Three-spin clusters in a Heisenberg magnet on a graph of nine sites and nine bonds

Site i has spin sᵢ and spin vector Sᵢ (ħ = 1). Enclose the lowest eigenvalue E₀ of
  (a) H = S₁·S₂ + S₂·S₃ + S₂·S₄ + S₃·S₅ + S₄·S₆ + S₅·S₇ + S₆·S₇ + 2S₇·S₈ + S₈·S₉, with all spins 1/2
  (b) H = S₁·S₂ + S₂·S₃ + S₂·S₄ + S₃·S₅ + S₄·S₆ + S₅·S₇ + S₆·S₇ + S₇·S₈ + S₈·S₉, with all spins 1/2

Bounds are rounded outwards (lower ones down, upper ones up). Percentages come from the rounded numbers as printed.

(a) Giving each term its own lowest eigenvalue, E₀ ≥ −15/2. On the doublets of three spins ½, the swaps 2Sᵢ·Sⱼ + ½ act as reflections in mirrors 60° apart. So a cluster with couplings u, v, w has the levels −(u + v + w)/4 ± R/2, with R² = u² + v² + w² − uv − uw − vw, and a quartet at (u + v + w)/4. Split H into these parts:
  S₁·S₂ + S₂·S₄ has R² = 1 + 1 − 1 = 1, minimum −1
  S₂·S₃ + S₃·S₅ has R² = 1, minimum −1
  S₄·S₆ + S₆·S₇ has R² = 1, minimum −1
  S₅·S₇ + S₇·S₈ has R² = 1, minimum −1
  S₇·S₈ + S₈·S₉ has R² = 1, minimum −1
The shared terms add up: 1 + 1 = 2 for S₇·S₈. So E₀ ≥ −5.

For an upper bound, take 3a + b + c − d, where a = (1,2)(3,5)(4,6)(7,8), b = (1,2)(3,5)(6,7)(8,9), c = (1,2)(4,6)(5,7)(8,9), d = (1,5)(2,3)(4,6)(7,8) are products of singlets (↑↓ − ↓↑)/√2, with the free spin up. Between two of them, Sᵢ·Sⱼ is −3/4 or 3/4 times the overlap if their bonds link i to j in an odd or even number of steps, and otherwise 0. So
  ⟨a|H|a⟩ = (3/4)(−1 − 1 − 1 − 2) = −15/4
  ⟨a|b⟩ = 1/4, ⟨a|H|b⟩ = (3/16)(−1 − 1 − 1 − 1 − 2 − 1) = −21/16
  ⟨a|c⟩ = 1/4, ⟨a|H|c⟩ = (3/16)(−1 − 1 − 1 − 1 − 2 − 1) = −21/16
  ⟨a|d⟩ = −1/2, ⟨a|H|d⟩ = (−3/8)(−1 − 1 − 1 − 1 − 2) = 9/4
  ⟨b|H|b⟩ = (3/4)(−1 − 1 − 1 − 1) = −3
  ⟨b|c⟩ = 1/4, ⟨b|H|c⟩ = (3/16)(−1 − 1 − 1 − 1 − 1 − 1) = −9/8
  ⟨b|d⟩ = −1/8, ⟨b|H|d⟩ = (−3/32)(−1 − 1 − 1 − 1 − 1 − 2 − 1) = 3/4
  ⟨c|H|c⟩ = (3/4)(−1 − 1 − 1 − 1) = −3
  ⟨c|d⟩ = −1/8, ⟨c|H|d⟩ = (−3/32)(−1 − 1 − 1 − 1 − 1 − 2 − 1) = 3/4
  ⟨d|H|d⟩ = (3/4)(−1 − 1 − 2) = −3
and ⟨H⟩ = [9·(−15/4) + 6·(−21/16) + 6·(−21/16) − 6·(9/4) − 3 + 2·(−9/8) − 2·(3/4) − 3 − 2·(3/4) − 3]/[9 + 6·(1/4) + 6·(1/4) − 6·(−1/2) + 1 + 2·(1/4) − 2·(−1/8) + 1 − 2·(−1/8) + 1] = −309/76 ≤ −4.0657.

Hence −5 ≤ E₀ ≤ −4.0657, a gap of 23% of the trial energy's depth below the spectrum's mean (at 0). Numerically (uncertified) E₀ ≈ −4.3391, so the lower bound has 71% of the slack.

(b) Term by term, E₀ ≥ −27/4. Split H into these parts:
  (1/2)S₁·S₂ + (1/2)S₂·S₃ has R² = 1/4 + 1/4 − 1/4 = 1/4, minimum −1/2
  (1/2)S₁·S₂ + (1/2)S₂·S₄ has R² = 1/4, minimum −1/2
  (1/2)S₂·S₃ + (1/2)S₂·S₄ has R² = 1/4, minimum −1/2
  S₃·S₅ + S₅·S₇ has R² = 1, minimum −1
  S₄·S₆ + S₆·S₇ has R² = 1, minimum −1
  S₇·S₈ + S₈·S₉ has R² = 1, minimum −1
Here 1/2 + 1/2 = 1 for S₁·S₂, S₂·S₃, S₂·S₄. So E₀ ≥ −9/2 = −4.5.

For an upper bound, take −3a − 3b + 4c + 3d, where a = (1,2)(3,5)(4,6)(7,8), b = (1,2)(3,5)(6,7)(8,9), c = (2,3)(4,6)(5,7)(8,9), d = (2,4)(3,5)(6,7)(8,9). So
  ⟨a|H|a⟩ = (3/4)(−1 − 1 − 1 − 1) = −3
  ⟨a|b⟩ = 1/4, ⟨a|H|b⟩ = (3/16)(−1 − 1 − 1 − 1 − 1 − 1) = −9/8
  ⟨a|c⟩ = −1/8, ⟨a|H|c⟩ = (−3/32)(−1 − 1 − 1 − 1 − 1 − 1 − 1) = 21/32
  ⟨a|d⟩ = −1/8, ⟨a|H|d⟩ = (−3/32)(−1 − 1 − 1 − 1 − 1 − 1 − 1) = 21/32
  ⟨b|H|b⟩ = (3/4)(−1 − 1 − 1 − 1) = −3
  ⟨b|c⟩ = −1/8, ⟨b|H|c⟩ = (−3/32)(−1 − 1 − 1 − 1 − 1 − 1 − 1 − 1) = 3/4
  ⟨b|d⟩ = −1/2, ⟨b|H|d⟩ = (−3/8)(−1 − 1 − 1 − 1 − 1) = 15/8
  ⟨c|H|c⟩ = (3/4)(−1 − 1 − 1 − 1) = −3
  ⟨c|d⟩ = 1/4, ⟨c|H|d⟩ = (3/16)(−1 − 1 − 1 − 1 − 1 − 1 − 1) = −21/16
  ⟨d|H|d⟩ = (3/4)(−1 − 1 − 1 − 1) = −3
and ⟨H⟩ = [9·(−3) + 18·(−9/8) − 24·(21/32) − 18·(21/32) + 9·(−3) − 24·(3/4) − 18·(15/8) + 16·(−3) + 24·(−21/16) + 9·(−3)]/[9 + 18·(1/4) − 24·(−1/8) − 18·(−1/8) + 9 − 24·(−1/8) − 18·(−1/2) + 16 + 24·(1/4) + 9] = −4161/1132 ≤ −3.6757.

Hence −4.5 ≤ E₀ ≤ −3.6757, a gap of 22% of the trial energy's depth below the spectrum's mean (at 0). Numerically E₀ ≈ −3.9192, so the lower bound has 70% of the slack.